⁴⁶V in the d3/2–f7/2 shell model with a contact force, spin 1

⁴⁶V is modelled as seven protons and seven neutrons outside an inert ³²S core, in the finite basis of the orbits 0d3/2 and 0f7/2 at ε = 0 and 2.9 MeV. They interact only through the contact force −C b³ δ(r₁ − r₂), for oscillator orbitals of length b, with C = 60 MeV. Bound E, the lowest of the 2,538 levels with spin I = 1 and either parity.

Bounds are rounded outwards (lower ones down, upper ones up). Gaps come from the printed numbers.

Diagonal elements of the interaction V, in MeV:
d3/2–d3/2, J = 0…3: −2.00, −1.20, −0.40, −1.20
d3/2–f7/2, J = 2…5: −2.69, −0.90, −0.60, −1.14 (T = 0) and 0, −0.30, 0, −0.95 (T = 1)
f7/2–f7/2, J = 0…7: −2.92, −1.53, −0.69, −0.72, −0.34, −0.69, −0.17, −1.19
Between J = 0 pairs in d3/2, f7/2, V ≈ [−2.00, −2.22; −2.22, −2.92].

Average over all determinants of protons (d3/2)⁴ (f7/2)³, neutrons (d3/2)⁴ (f7/2)³. Pair counts times means of the unrounded V, isospin 0 then 1, are 10·(−1.2000) + 18·(−0.6667) for d3/2–d3/2, 12·(−1.1786) + 36·(−0.3929) for d3/2–f7/2 and 5.0625·(−0.9728) + 9.9375·(−0.4169) for f7/2–f7/2. With Σε = 17.4, this centroid, taken without regard to spin, is −43.96.

H is the sum over 91 pairs of V + (ε₁ + ε₂)/13, whose lowest eigenvalues, with their (J, T), are at least −4.472 (0⁺, 1), −2.471 (2⁻, 0), −2.228 (1⁺, 0), −1.331 (3⁺, 0) and −0.920 (5⁻, 0). So E ≥ 91·(−4.472) ≥ −406.96. By Yang's bound one pair state holds at most 14·12/(2·24) = 7/2 pairs, so filling the multiplets gives E ≥ (21/2)·(−4.472) + (35/2)·(−2.471) + (21/2)·(−2.228) + (49/2)·(−1.331) + 28·(−0.920) ≥ −171.97.

Minimizing ⟨H⟩ over two-body density matrices that obey necessary conditions gives a lower bound. Coupled to good angular momentum, the matrix has 24 entries, with ⟨I²⟩ = 2 (which fixes the spin only on average). D, Q and G require ⟨O†O⟩ ≥ 0 for O = aa, a†a† and a†a, and T1 and T2 require ⟨O†O + OO†⟩ ≥ 0 for a†a†a† and a†a†a, in blocks labelled by the rank, parity and isospin of O. Where a row's optimum clearly violates a block not yet imposed, one is named.
conditions | blocks, largest size | E ≥ | gap | violated eigenvalue | time
D | 16, 2 | −276.12 | 3360% | G(1⁺, 0): −8.9 | 8 ms
DQ | 32, 2 | −153.41 | 1531% | G(1⁺, 0): −2.6 | 20 ms
DG | 40, 2 | −58.28 | 113% | Q(0⁺, 1): −0.11 | 20 ms
DQG | 56, 2 | −57.90 | 108% | T2(3/2⁻, 1/2): −0.22 | 30 ms
+T1 | 89, 7 | −57.62 | 104% | T2(3/2⁻, 1/2): −0.11 | 50 ms
+T2 | 128, 20 | −55.26 | 68% | – | 0.1 s
From above, diagonalization in the better parity sector (23,994 states, 6 s) gives −50.67. So −55.26 ≤ E ≤ −50.67 MeV, with the lower bound from the +T2 row, whose own certificate isn't printed. Gaps to that upper bound are shares of 6.71 MeV, the trial state's gain below the centroid.

In the trial state, the DQG certificate's squares make up its gap of 7.23 MeV (G 90%, D 7%, Q 3%). Of its 24 G blocks, these matter most. Listed, from unrounded values, are the lowest eigenvalue at the DQ optimum, the MeV lost if the block is dropped, its squares' value in the trial state, and the main transitions in its leading square.
block | eigenvalue | loss | value | transitions
(0⁺, 1) | −1.16 | 16 | 0.004 | 61% f7/2→f7/2, 39% d3/2→d3/2
(3⁺, 0) | −2.59 | 4.4 | 0.49 | 88% f7/2→f7/2, 12% d3/2→d3/2
(5⁺, 0) | −1.41 | 3.4 | 0.84 | 100% f7/2→f7/2
(2⁻, 1) | −0.40 | 2.6 | 1.08 | 84% f7/2→d3/2, 16% d3/2→f7/2
(1⁺, 1) | −1.93 | 2.2 | 2.65 | 59% f7/2→f7/2, 41% d3/2→d3/2
(4⁻, 0) | −1.96 | 1.3 | 0.22 | 94% f7/2→d3/2, 6% d3/2→f7/2
(2⁻, 0) | −1.96 | 1.3 | 0.35 | 85% f7/2→d3/2, 15% d3/2→f7/2
(5⁻, 0) | −1.96 | 0.50 | 0.26 | 77% f7/2→d3/2, 23% d3/2→f7/2

The orbits' occupations (uncertified), and the number of pairs in the fullest J = 0 isotriplet:
optimum | d3/2 | f7/2 | pairs
DQ | 5.41 | 8.59 | 27.49
DQG | 6.84 | 7.16 | 4.25
+T1 | 6.96 | 7.04 | 4.20
+T2 | 7.29 | 6.71 | 3.79
diagonalization | 7.52 | 6.48 | 3.12

The lowest level of each of these spins, with the same H, has these two lower bounds and upper bound:
I | DQG | +T2 | E ≤
0 | −57.95 | −54.77 | −52.97
1 | −57.90 | −55.26 | −50.67
2 | −57.79 | −55.14 | −50.54
3 | −57.63 | −54.92 | −50.33
4 | −57.41 | −54.61 | −49.72
5 | −57.13 | −54.21 | −50.33
6 | −56.78 | −53.72 | −49.68
These figures can't order I = 1, 2, 3, 4, 5 or 6 against I = 0. A mixture of the I = 0 and 6 trial states has the same ⟨I²⟩ as I = 1 and an energy of at most −52.81, so no further positivity condition could lift that spin's bound above that energy.